A strict-correlation bound on the ground state of four electrons hopping on 7 sites of a simple cubic lattice

A finite lattice model has four spin-polarized electrons, at most one per site. The sites are A (0,0,0), B (0,1,0), C (0,2,0), D (1,2,0), E (0,0,1), F (1,1,1), G (1,2,1). The Coulomb pair energy 60/r is rounded to w = 60, 42, 35, 30, 27, 24 at squared distances r² = 1, 2, 3, 4, 5, 6. A trap 18r² around B gives the rounded site energies v = A 18, B 0, C 18, D 36, E 36, F 36, G 54. With n_i counting the particles on site i, the Hamiltonian is Ĥ = T + Σ v_i n_i + W, where W is the total repulsion and T hops with amplitude −t = −3 along the bonds AB, AE, BC, CD, DG, FG. E₀ is its lowest eigenvalue.

Bounds are rounded outwards (lower ones down, upper ones up). Gaps come from the printed numbers.

The pair energies are
   B  C  D  E  F  G
A 60 30 27 60 35 24
B    60 42 42 42 35
C       60 27 35 42
D          24 42 60
E             42 27
F                60

Upper bounds. Without hopping, the best configuration (list of occupied sites) is ABCF, with repulsion 60 + 30 + 35 + 60 + 42 + 35 = 262 and site energy 72, so E₀ ≤ 334. A trial vector from diagonalizing 35 states gives E₀ ≤ 328.60, with ⟨n⟩ = A 0.70, B 0.72, C 0.85, D 0.22, E 0.56, F 0.69, G 0.26. Gaps are relative to the 5.40 that hopping gains.

Lower bounds. For any potential u, Ĥ = (T + Σ (v_i + u_i) n_i) + (W − Σ u_i n_i). The first part describes free fermions, and is at least the sum of its lowest filled levels, which are rounded down here. The second is classical, and is at least its minimum over the 35 configurations.
1. Take u = 0. The filled levels sum to −0.97 + 17.50 + 18.45 + 35.23 = 70.21. The classical minimum is 210, at ACEG. So E₀ ≥ 280.21 (gap 896%).
2. Take u = −v, which leaves bare hopping. The filled levels sum to −5.55 − 4.25 − 2.30 + 0.00 = −12.10. The classical minimum is 262 + 72 = 334, at ABCF. So E₀ ≥ 321.90 (gap 124%).
3. Take the mean field of the trial occupations, Σ_{j≠i} w_ij ⟨n_j⟩, rounded and shifted: u = (11, 36, 0, 30, 8, 5, 19). The filled levels sum to 17.31 + 27.49 + 37.38 + 40.71 = 122.89. The classical minimum is 230 − 93 = 137, at BDEG. So E₀ ≥ 259.89 (gap 1272%).
4. Maximize over u, which is Kohn–Sham theory with the strictly correlated functional, and round: u = (29, 51, 32, 18, 15, 16, 0). The filled levels sum to 43.98 + 47.08 + 49.40 + 51.69 = 192.15. The classical minimum is 262 − 128 = 134, at ABCF (tied with ABDF, ACDE, ACDF, ACEG, BCEF and BDEF). So E₀ ≥ 326.15 (gap 45%).

Before u is rounded, mixtures of the free ground states and of the classical minima share one density, A 0.75, B 0.57, C 0.70, D 0.33, E 0.68, F 0.57, G 0.40 (uncertified). The determinant of the filled levels is itself a trial state, with energy at most 333.2. The gap of 2.45 has two sources: the trial vector lies 1.42 above step 4's sum of levels and 1.03 above its classical minimum. Eight of the vector's likeliest configurations are
configuration | repulsion W | Σu | W − Σu above its minimum | probability
ABCF | 60 + 30 + 35 + 60 + 42 + 35 = 262 | 128 | 0 | 0.270
BCEF | 60 + 42 + 42 + 27 + 35 + 42 = 248 | 114 | 0 | 0.171
ACEG | 30 + 60 + 24 + 27 + 42 + 27 = 210 | 76 | 0 | 0.121
ABDF | 60 + 27 + 35 + 42 + 42 + 42 = 248 | 114 | 0 | 0.093
ACEF | 30 + 60 + 35 + 27 + 35 + 42 = 229 | 92 | 3 | 0.091
BCEG | 60 + 42 + 35 + 27 + 42 + 27 = 233 | 98 | 1 | 0.076
ABCG | 60 + 30 + 24 + 60 + 35 + 42 = 251 | 112 | 5 | 0.048
BDEF | 42 + 42 + 42 + 24 + 42 + 42 = 234 | 100 | 0 | 0.040

Changing the hopping, with u optimized anew and each gap relative to that hopping's gain:
t | E₀ ≥, with u = 0 | E₀ ≥, best u | E₀ ≤ | gap
1 | 281.7 | 332.75 | 333.35 | 92%
3 | 280.2 | 326.15 | 328.60 | 45%
10 | 265.7 | 299.24 | 304.54 | 18%
30 | 195.8 | 219.96 | 227.41 | 7.0%
100 | −82.0 | −60.43 | −52.42 | 2.1%